How much do the electrons of Ag¹⁰⁺ repel?

Ag¹⁰⁺ (rubidium-like silver) has 37 electrons and a fixed nucleus, with H = Σᵢ(−½∇ᵢ² − 47/rᵢ) + W (continuum, nonrelativistic, atomic units), where W sums 1/rᵢⱼ over 666 pairs. Bound ⟨W⟩ and ⟨Σ1/rᵢ⟩ in an exact ground state, of energy E.

Bounds are rounded outwards (lower ones down, upper ones up). The gap and percentages come from the printed numbers.

The Hartree–Fock determinant [Kr] 4d ²D gives E ≤ −5168. So for any number t, a lower bound L on H + tW gives, in the ground state, t⟨W⟩ ≥ L − E ≥ L + 5168. Smearing the 37 electrons to Gaussians of width s lowers their repulsion, and their difference from a screening charge (charges q shaped like exp(−r²/a²)) has a positive Coulomb energy. Dropping that square gives Onsager's inequality W ≥ Σᵢu(rᵢ) − D, with u(r) = maxₛ[Σq erf(r/√(a² + s²))/r − 1/(√(2π)s)] and D = ΣΣqq′/√(π(a² + a′²)). That leaves independent electrons, whose lowest levels we add up. At t = 0, (q, a) = (1.8, 0.032), (6.1, 0.095), (16.9, 0.27), (12.2, 0.74) gives D ≤ 1796.51 (the unrounded sum of self-energies near 40.4, 156, 422, 80.2 and cross terms near 124, 126, 33.5, 406, 113, 295). At a few radii, with one term for each Gaussian and the smeared electron's self-energy last, adding the terms as rounded:

r | best s | u(r) | screened charge 47 − ru
0.02 | 0.023 | 47 + 69 + 70 + 19 − 17 = 188 | 43.2
0.05 | 0.031 | 32.0 + 63.5 + 69.4 + 18.6 − 12.9 = 170.6 | 38.5
0.1 | 0.047 | 17.8 + 49.9 + 66.6 + 18.5 − 8.5 = 144.3 | 32.6
0.2 | 0.078 | 9.0 + 29.8 + 57.9 + 18.1 − 5.1 = 109.7 | 25.1
0.5 | 0.18 | 3.60 + 12.19 + 32.81 + 15.78 − 2.22 = 62.16 | 15.9
1 | 0.37 | 1.80 + 6.10 + 16.87 + 11.13 − 1.08 = 34.82 | 12.2
2 | 0.85 | 0.90 + 3.05 + 8.44 + 6.03 − 0.47 = 17.95 | 11.1

Lower bounds on the filled levels of −½∇² − 47/r + u are 1s² −923.45, 2s² −142.51, 2p⁶ −134.17, 3s² −33.31, 3p⁶ −29.79, 3d¹⁰ −23.08, 4s² −10.86, 4p⁶ −9.61, 4d −7.41, so E ≥ −3499.89 − 1796.51 ≥ −5297. That gap, 129 or 2.5% of the upper bound's size, gets divided by t, so t can't be small, while a large t distorts the atom.

The ground state's kinetic energy is |E| (virial theorem), so rescaling it gives the sharper 2|E| − t⟨W⟩ ≤ 2√(|E||L|). As |E| − √(|E||L|) grows with |E| here, 5168 may stand for |E|. The table shows both versions.

t | L | ⟨W⟩, plain | ⟨W⟩, rescaled
−1 | −7249 | ≤ 2081 | ≤ 1906
−0.95 | −7136 | ≤ 2072 | ≤ 1905
−0.7 | −6595 | ≤ 2039 | ≤ 1915
−0.5 | −6191 | ≤ 2046 | ≤ 1954
−0.3 | −5813 | ≤ 2150 | ≤ 2087
−0.15 | −5547 | ≤ 2527 | ≤ 2482
0.1 | −5139 | ≥ 290 | ≥ 290
0.2 | −4989 | ≥ 895 | ≥ 902
0.3 | −4848 | ≥ 1066 | ≥ 1083
0.5 | −4598 | ≥ 1140 | ≥ 1173
0.7 | −4399 | ≥ 1098 | ≥ 1142
1 | −4154 | ≥ 1014 | ≥ 1069

At t = −0.95, with u and D multiplied by 0.05, (q, a) = (1.9, 0.032), (5.9, 0.088), (16.9, 0.2), (12.1, 0.44) gives 0.05D ≤ 122.50 (the unrounded sum of self-energies near 2.25, 7.89, 28.5, 6.64 and cross terms near 6.75, 8.94, 2.94, 25.7, 8.98, 23.9) and, per electron, the lower bounds 1s² −1093.43, 2s² −267.91, 2p⁶ −267.35, 3s² −117.21, 3p⁶ −116.91, 3d¹⁰ −116.38, 4s² −65.33, 4p⁶ −65.18, 4d −64.92, so H + tW ≥ −7013.12 − 122.50 ≥ −7136. Hence ⟨W⟩ ≤ 2(5168 − √(5168 × 7136))/(−0.95) ≤ 1905.

At t = 0.5, with u and D multiplied by 1.5, (q, a) = (2, 0.035), (7.2, 0.11), (17.7, 0.38), (6, 1.6) gives 1.5D ≤ 1938.23 (the unrounded sum of self-energies near 68.4, 282, 493, 13.5 and cross terms near 211, 157, 12.7, 545, 45.6, 109) and, per electron, the lower bounds 1s² −872.97, 2s² −108.87, 2p⁶ −97.97, 3s² −13.11, 3p⁶ −9.31, 3d¹⁰ −2.43, 4s² −0.46, 7 at the edge of the continuum −0.01, so H + tW ≥ −2658.87 − 1938.23 ≥ −4598. Hence ⟨W⟩ ≥ 2(5168 − √(5168 × 4598))/0.5 ≥ 1173.

So 1173 ≤ ⟨W⟩ ≤ 1905, around the determinant's 1698. The width is 43% of that value and 5.7 times the energy gap, and rescaling removed 19% of the plain interval. The virial theorem also gives 47⟨Σ1/rᵢ⟩ = ⟨W⟩ + 2|E|, so ⟨Σ1/rᵢ⟩ is between (1173 + 10336)/47 ≥ 244 and (1905 + 10594)/47 ≤ 266. The determinant has 2 × 46.5 + 2 × 10.6 + 6 × 10.6 + 2 × 3.8 + 6 × 3.7 + 10 × 3.5 + 2 × 1.6 + 6 × 1.5 + 1 × 1.3 ≈ 256, subshell by subshell. The ratio of repulsion to nuclear attraction, ⟨W⟩/(⟨W⟩ + 2|E|), lies between 0.099 and 0.156.